Going beyond T2′ by ruling out fractions of an electron

Example 1: H₁₂²⁺ as a straight chain with spacing 1.70 Å (triplet), in 3-21G

H₁₂²⁺, as a straight chain with spacing 1.70 Å. Its nuclei are fixed at these points, in Å:
H1 0 0 −9.35
H2 0 0 −7.65
H3 0 0 −5.95
H4 0 0 −4.25
H5 0 0 −2.55
H6 0 0 −0.85
H7 0 0 0.85
H8 0 0 2.55
H9 0 0 4.25
H10 0 0 5.95
H11 0 0 7.65
H12 0 0 9.35
We keep all 10 electrons in 24 localized ROHF/3-21G orbitals of the triplet. They are 4 filled, 2 half filled, 6 empty valence and 12 outer.

H is the Hamiltonian in these orbitals, defined by its integrals rounded to doubles, and E₀ is its lowest triplet energy, in this finite basis and not the continuum. Energies are in millihartree, measured from the Hartree–Fock energy, rounded to −5.04827 hartree. Hartree–Fock means the solution that our iterations reach, which need not be the lowest. Bounds are proved, rounding errors included, and other numbers are only computed. The bounds are rounded outwards, and the windows between them come from the printed numbers, as do percentages. A solve can stop short of its optimum, usually by under 0.1 millihartree, so two solves of the same program can differ slightly.

A lower bound L comes from a semidefinite program that writes H − L as a sum of squares, plus terms that vanish at this electron number and spin. The P, Q and G conditions supply the squares O†O in which O is a sum of terms a_p a_q (P), of terms a†_p a†_q (Q), or of terms a†_p a_q and a constant (G). The T2′ condition supplies (C + u)†(C + u) + (C + v)(C + v)†, whose three-body parts cancel. Here C is a sum of cubic terms a†_p a_q a_r, and u and v are sums of single annihilators. We take the state with S_z = S, and use the terms of T2′ that change S_z by ½. The dual program minimizes the energy over one- and two-electron density matrices that give the vanishing terms a zero mean and no allowed square a negative one. No real state need have these relaxed density matrices.

An upper bound comes from a trial state, for which we try two or more choices of orbitals and starting point, suggested by a rough solve with T2′, and keep the most promising. Apart from the bound, we compute the state's second-order perturbation correction, from a random sample of its terms if there are too many to sum. After the rough solve, each solve starts near the trial state's density matrices or from an earlier solution, so a relaxed value that hardly affects the lower bound can stay too close to the trial state's.

A selected-CI trial state of about 1 million determinants in localized orbitals gives E₀ ≤ −274.4, and second-order perturbation theory would lower its energy by 0.84. P, Q and G give E₀ ≥ −365.5, so the window between the bounds is 91.1 wide. Adding T2′ gives E₀ ≥ −305.6, a window of 31.2. The rest of T2′, and the T1 condition, whose C is a sum of terms a_p a_q a_r, would together add 16.2.

To see what the relaxed density matrices of T2′ still get wrong, we recombine the orbitals into orthonormal ones that each lie on one atom. Outer orbitals lie beyond the valence shells.
number | orbital | occupation in the trial state | relaxed
1 | s(H1) | 0.76 | 0.77
2 | s(H2) | 0.82 | 0.80
3 | s(H3) | 0.80 | 0.84
4 | s(H4) | 0.80 | 0.86
5 | s(H5) | 0.91 | 0.86
6 | s(H6) | 0.90 | 0.86
7 | s(H7) | 0.90 | 0.86
8 | s(H8) | 0.91 | 0.86
9 | s(H9) | 0.80 | 0.86
10 | s(H10) | 0.80 | 0.84
11 | s(H11) | 0.82 | 0.80
12 | s(H12) | 0.76 | 0.77
13 | outer(H1) | 0.00 | 0.00
14 | outer(H2) | 0.00 | 0.00
15 | outer(H3) | 0.00 | 0.00
16 | outer(H4) | 0.00 | 0.00
17 | outer(H5) | 0.00 | 0.00
18 | outer(H6) | 0.00 | 0.00
19 | outer(H7) | 0.00 | 0.00
20 | outer(H8) | 0.00 | 0.00
21 | outer(H9) | 0.00 | 0.00
22 | outer(H10) | 0.00 | 0.00
23 | outer(H11) | 0.00 | 0.00
24 | outer(H12) | 0.00 | 0.00

The number N_A of electrons in any set A of these orbitals has integer eigenvalues, so (N_A − k)(N_A − k − 1) ≥ 0 for every integer k. If N_A has the mean k + f, with 0 ≤ f < 1, this says that its variance is at least f(1 − f). That is a condition on the two-electron density matrix, but P, Q, G and T2′ don't always imply it. Where it fails, we let X be the sum of the most violated of these operators, and bound H − μX, which lies below H for μ ≥ 0. The bound is concave in μ, and its slope is minus the relaxed mean of X. So the first slope limits the gain, and the best μ is where that mean changes sign. We round the largest possible gains up.

Each of up to four rounds tests one or more sets that hold all the orbitals of an atom or a fragment. Later rounds skip those that were far from violated, but always keep the tightest. Each round also runs a local search over all sets from 300 random starts, but we list and use the set that this finds only if it is violated by at least 0.01, and by 15% more than the others. We start at the μ whose largest possible gain is about 45% of the distance from the bound to the trial energy with its second-order correction, and choose up to five more from the results so far and the distance that is left.

Round 1.
set | mean and variance in the trial state | relaxed | relaxed variance − f(1 − f)
A1 = {1, 13}, on H1 | 0.763, 0.212 | 0.771, 0.209 | 0.209 − 0.771·0.229 = 0.032
A2 = {2, 14}, on H2 | 0.817, 0.332 | 0.800, 0.301 | 0.301 − 0.800·0.200 = 0.141
A3 = {3, 15}, on H3 | 0.805, 0.330 | 0.844, 0.259 | 0.259 − 0.844·0.156 = 0.127
A4 = {4, 16}, on H4 | 0.804, 0.289 | 0.857, 0.241 | 0.241 − 0.857·0.143 = 0.118
A5 = {5, 17}, on H5 | 0.910, 0.259 | 0.866, 0.246 | 0.246 − 0.866·0.134 = 0.130
A6 = {6, 18}, on H6 | 0.901, 0.224 | 0.861, 0.248 | 0.248 − 0.861·0.139 = 0.128
A7 = {7, 19}, on H7 | 0.901, 0.224 | 0.861, 0.248 | 0.248 − 0.861·0.139 = 0.128
A8 = {8, 20}, on H8 | 0.910, 0.259 | 0.866, 0.246 | 0.246 − 0.866·0.134 = 0.130
A9 = {10–12, 21, 23, 24}, found by a search | 2.385, 0.259 | 2.415, 0.154 | 0.154 − 0.415·0.585 = −0.089
Take X = (N_A9 − 2)(N_A9 − 3), whose relaxed mean is −0.089.
μ | largest possible gain | E₀ ≥ | gain | relaxed mean of N_A9 | of X
150 | 13.4 | −318.1 | −12.5 | 1.91 | 0.623
110 | 9.8 | −305.4 | 0.2 | 2.27 | 0.133
67 | 6.0 | −302.8 | 2.8 | 2.37 | 0.012
35 | 3.2 | −303.4 | 2.2 | 2.39 | −0.038
We keep μ = 67, which leaves a window of 28.4.

Round 2, keeping what we have subtracted so far.
set | mean and variance in the trial state | relaxed | relaxed variance − f(1 − f)
A1 | 0.763, 0.212 | 0.779, 0.206 | 0.206 − 0.779·0.221 = 0.034
A2 | 0.817, 0.332 | 0.809, 0.298 | 0.298 − 0.809·0.191 = 0.143
A3 | 0.805, 0.330 | 0.848, 0.258 | 0.258 − 0.848·0.152 = 0.129
A4 | 0.804, 0.289 | 0.861, 0.241 | 0.241 − 0.861·0.139 = 0.121
A5 | 0.910, 0.259 | 0.870, 0.246 | 0.246 − 0.870·0.130 = 0.133
A6 | 0.901, 0.224 | 0.867, 0.245 | 0.245 − 0.867·0.133 = 0.130
A7 | 0.901, 0.224 | 0.869, 0.245 | 0.245 − 0.869·0.131 = 0.131
A8 | 0.910, 0.259 | 0.881, 0.234 | 0.234 − 0.881·0.119 = 0.129
A10 = {1–3, 13, 14, 16}, found by a search | 2.385, 0.259 | 2.435, 0.156 | 0.156 − 0.435·0.565 = −0.090
Take X = (N_A10 − 2)(N_A10 − 3), whose relaxed mean is −0.090.
μ | largest possible gain | E₀ ≥ | gain | relaxed mean of N_A10 | of X
140 | 12.6 | −311.7 | −8.9 | 2.05 | 0.502
100 | 9.0 | −301.7 | 1.1 | 2.33 | 0.102
59 | 5.4 | −299.9 | 2.9 | 2.40 | −0.002
We keep μ = 59, which leaves a window of 25.5.

Round 3, keeping what we have subtracted so far.
set | mean and variance in the trial state | relaxed | relaxed variance − f(1 − f)
A1 | 0.763, 0.212 | 0.753, 0.220 | 0.220 − 0.753·0.247 = 0.034
A2 | 0.817, 0.332 | 0.816, 0.293 | 0.293 − 0.816·0.184 = 0.143
A3 | 0.805, 0.330 | 0.833, 0.284 | 0.284 − 0.833·0.167 = 0.145
A4 | 0.804, 0.289 | 0.852, 0.266 | 0.266 − 0.852·0.148 = 0.140
A5 | 0.910, 0.259 | 0.880, 0.236 | 0.236 − 0.880·0.120 = 0.130
A6 | 0.901, 0.224 | 0.872, 0.243 | 0.243 − 0.872·0.128 = 0.131
A7 | 0.901, 0.224 | 0.872, 0.243 | 0.243 − 0.872·0.128 = 0.131
A8 | 0.910, 0.259 | 0.881, 0.235 | 0.235 − 0.881·0.119 = 0.130
A11 = {1, 2}, found by a search | 1.578, 0.260 | 1.567, 0.181 | 0.181 − 0.567·0.433 = −0.065
Take X = (N_A11 − 1)(N_A11 − 2), whose relaxed mean is −0.065.
μ | largest possible gain | E₀ ≥ | gain | relaxed mean of N_A11 | of X
170 | 11.1 | −311.1 | −11.2 | 1.63 | 0.463
130 | 8.5 | −301.4 | −1.5 | 1.66 | 0.116
75 | 4.9 | −298.3 | 1.6 | 1.60 | 0.019
36 | 2.4 | −298.4 | 1.5 | 1.58 | −0.021
56 | 3.7 | −298.2 | 1.7 | 1.59 | 0.000
We keep μ = 56, which leaves a window of 23.8.

Round 4, keeping what we have subtracted so far.
set | mean and variance in the trial state | relaxed | relaxed variance − f(1 − f)
A1 | 0.763, 0.212 | 0.770, 0.211 | 0.211 − 0.770·0.230 = 0.034
A2 | 0.817, 0.332 | 0.823, 0.308 | 0.308 − 0.823·0.177 = 0.162
A3 | 0.805, 0.330 | 0.826, 0.301 | 0.301 − 0.826·0.174 = 0.157
A4 | 0.804, 0.289 | 0.842, 0.267 | 0.267 − 0.842·0.158 = 0.134
A5 | 0.910, 0.259 | 0.882, 0.238 | 0.238 − 0.882·0.118 = 0.134
A6 | 0.901, 0.224 | 0.872, 0.243 | 0.243 − 0.872·0.128 = 0.131
A7 | 0.901, 0.224 | 0.871, 0.244 | 0.244 − 0.871·0.129 = 0.132
A8 | 0.910, 0.259 | 0.880, 0.237 | 0.237 − 0.880·0.120 = 0.131
A12 = {11, 12}, found by a search | 1.579, 0.260 | 1.553, 0.183 | 0.183 − 0.553·0.447 = −0.064
Take X = (N_A12 − 1)(N_A12 − 2), whose relaxed mean is −0.064.
μ | largest possible gain | E₀ ≥ | gain | relaxed mean of N_A12 | of X
160 | 10.3 | −307.5 | −9.3 | 1.51 | 0.457
120 | 7.7 | −298.7 | −0.5 | 1.62 | 0.095
68 | 4.4 | −296.5 | 1.7 | 1.58 | 0.012
34 | 2.2 | −296.7 | 1.5 | 1.56 | −0.024
We keep μ = 68, which leaves a window of 22.1.

So the best try gives E₀ ≥ −296.5, and these inequalities have closed 29% of the window that T2′ left. Using T1 and the rest of T2′ instead does better, and gives −289.4 ≤ E₀ ≤ −274.4. We haven't combined the two.

Example 2: the radical anion of acetyl fluoride with its C2–O bond stretched to 2.25 Å, in STO-3G

The definitions and methods carry over from above, with every symbol now referring to this example.

C₂H₃FO⁻, the radical anion of acetyl fluoride (SMILES CC(=O)F, with its heavy atoms numbered from the left), with its C2–O bond stretched from 1.26 to 2.25 Å. Its nuclei are fixed at these points, in Å:
C1 0.032 0.281 1.494
C2 0.366 −0.001 0.037
O −0.312 −1.836 −1.074
F 0.026 1.33 −0.688
H5 0.392 −0.555 2.096
H6 0.528 1.197 1.821
H7 −1.049 0.395 1.678
We keep 25 electrons in 19 localized ROHF/STO-3G orbitals of the doublet, and freeze 8 core electrons. They are 12 filled, 1 half filled and 6 empty valence.

H is the Hamiltonian in these orbitals, defined by its integrals rounded to doubles, and E₀ is its lowest doublet energy, in this finite basis and not the continuum. Energies are in millihartree, measured from the Hartree–Fock energy, rounded to −247.97317 hartree.

A selected-CI trial state of about 1 million determinants in localized orbitals gives E₀ ≤ −252.2, and second-order perturbation theory would lower its energy by 0.25. P, Q and G give E₀ ≥ −330.0, so the window between the bounds is 77.8 wide. Adding T2′ gives E₀ ≥ −264.3, a window of 12.1. The rest of T2′, and the T1 condition, whose C is a sum of terms a_p a_q a_r, would together add 3.2.

To see what the relaxed density matrices of T2′ still get wrong, we recombine the orbitals into orthonormal ones that each lie on one atom. An arrow gives the neighbour that a hybrid points to.
number | orbital | occupation in the trial state | relaxed
1 | sp(C1→C2) | 1.19 | 1.18
2 | sp(C2→C1) | 0.83 | 0.84
3 | sp(C1→H5) | 1.04 | 1.05
4 | s(H5) | 0.96 | 0.95
5 | sp(C1→H6) | 1.04 | 1.04
6 | s(H6) | 0.96 | 0.96
7 | sp(C1→H7) | 1.04 | 1.05
8 | s(H7) | 0.98 | 0.97
9 | sp(C2) | 1.88 | 1.80
10 | p(C2→O) | 0.97 | 0.95
11 | p(O→C2) | 1.14 | 1.17
12 | sp(C2→F) | 0.68 | 0.69
13 | sp(F→C2) | 1.34 | 1.33
14 | s(O) | 1.99 | 1.99
15 | p(O) | 2.00 | 1.84
16 | s(F) | 2.00 | 1.99
17 | p(F) | 1.97 | 1.97
18 | p′(F) | 1.97 | 1.96
19 | p′(O) | 1.02 | 1.26

Round 1.
set | mean and variance in the trial state | relaxed | relaxed variance − f(1 − f)
A1 = {11, 14, 15, 19}, on O | 6.145, 0.144 | 6.261, 0.091 | 0.091 − 0.261·0.739 = −0.102
A2 = {1, 3, 5, 7}, on C1 | 4.313, 1.398 | 4.311, 1.388 | 1.388 − 0.311·0.689 = 1.174
A3 = {2, 9, 10, 12}, on C2 | 4.360, 0.825 | 4.286, 0.789 | 0.789 − 0.286·0.714 = 0.585
A4 = {13, 16–18}, on F | 7.279, 0.354 | 7.256, 0.352 | 0.352 − 0.256·0.744 = 0.162
Take X = (N_A1 − 6)(N_A1 − 7), whose relaxed mean is −0.102.
μ | largest possible gain | E₀ ≥ | gain | relaxed mean of N_A1 | of X
52 | 5.4 | −260.2 | 4.1 | 6.22 | −0.055
100 | 10.2 | −258.7 | 5.6 | 6.17 | −0.006
120 | 12.3 | −258.7 | 5.6 | 6.16 | 0.012
We keep μ = 100, which leaves a window of 6.5.

Round 2, keeping what we have subtracted so far.
set | mean and variance in the trial state | relaxed | relaxed variance − f(1 − f)
A1 | 6.145, 0.144 | 6.174, 0.137 | 0.137 − 0.174·0.826 = −0.007
A4 | 7.279, 0.354 | 7.272, 0.352 | 0.352 − 0.272·0.728 = 0.154
Too little violation is left in these sets to be worth another round.

So the best try gives −258.7 ≤ E₀ ≤ −252.2, and these inequalities have closed 46% of the window that T2′ left.

Example 3: Ar₂⁺ at 5.05 Å (doublet), in cc-pVDZ

The definitions and methods carry over from above, with every symbol now referring to this example.

Ar₂⁺, with its nuclei 5.05 Å apart along z. We keep 15 electrons in 26 localized ROHF/cc-pVDZ orbitals of the doublet, and freeze 20 core electrons. They are 7 filled, 1 half filled and 18 outer.

H is the Hamiltonian in these orbitals, defined by its integrals rounded to doubles, and E₀ is its lowest doublet energy, in this finite basis and not the continuum. Energies are in millihartree, measured from the Hartree–Fock energy, rounded to −1053.03318 hartree.

A selected-CI trial state of about 1 million determinants in localized orbitals gives E₀ ≤ −310.8, and second-order perturbation theory would lower its energy by 0.40. P, Q and G give E₀ ≥ −466.7, so the window between the bounds is 155.9 wide. Adding T2′ gives E₀ ≥ −374.6, a window of 63.8. The rest of T2′, and the T1 condition, whose C is a sum of terms a_p a_q a_r, would together add 18.3.

To see what the relaxed density matrices of T2′ still get wrong, we recombine the orbitals into orthonormal ones that each lie on one atom. An arrow gives the neighbour that a hybrid points to. Outer orbitals lie beyond the valence shells.
number | orbital | occupation in the trial state | relaxed
1 | s(Ar1) | 1.99 | 1.98
2 | px(Ar1) | 1.97 | 1.80
3 | py(Ar1) | 1.97 | 1.80
4 | p(Ar1→Ar2) | 1.97 | 1.80
5 | p(Ar2→Ar1) | 1.97 | 1.80
6 | s(Ar2) | 1.98 | 1.98
7 | px(Ar2) | 0.99 | 1.80
8 | py(Ar2) | 1.97 | 1.80
9–17 | outer(Ar1) | 0.11 | 0.12
18–26 | outer(Ar2) | 0.09 | 0.12

Round 1.
set | mean and variance in the trial state | relaxed | relaxed variance − f(1 − f)
A1 = {1–4, 9–17}, on Ar1 | 8.000, 0.001 | 7.500, 0.031 | 0.031 − 0.500·0.500 = −0.219
Take X = (N_A1 − 7)(N_A1 − 8), whose relaxed mean is −0.219.
μ | largest possible gain | E₀ ≥ | gain | relaxed mean of N_A1 | of X
130 | 28.5 | −347.2 | 27.4 | 7.50 | −0.201
260 | 57.0 | −324.0 | 50.6 | 7.50 | −0.135
340 | 74.5 | −320.6 | 54.0 | 7.50 | 0.071
300 | 65.7 | −319.8 | 54.8 | 7.50 | −0.073
310 | 67.9 | −319.4 | 55.2 | 7.50 | 0.008
We keep μ = 310, which leaves a window of 8.6.

Round 2, keeping what we have subtracted so far.
set | mean and variance in the trial state | relaxed | relaxed variance − f(1 − f)
A1 | 8.000, 0.001 | 7.500, 0.258 | 0.258 − 0.500·0.500 = 0.008
Too little violation is left in these sets to be worth another round.

So the best try gives −319.4 ≤ E₀ ≤ −310.8, and these inequalities have closed 87% of the window that T2′ left.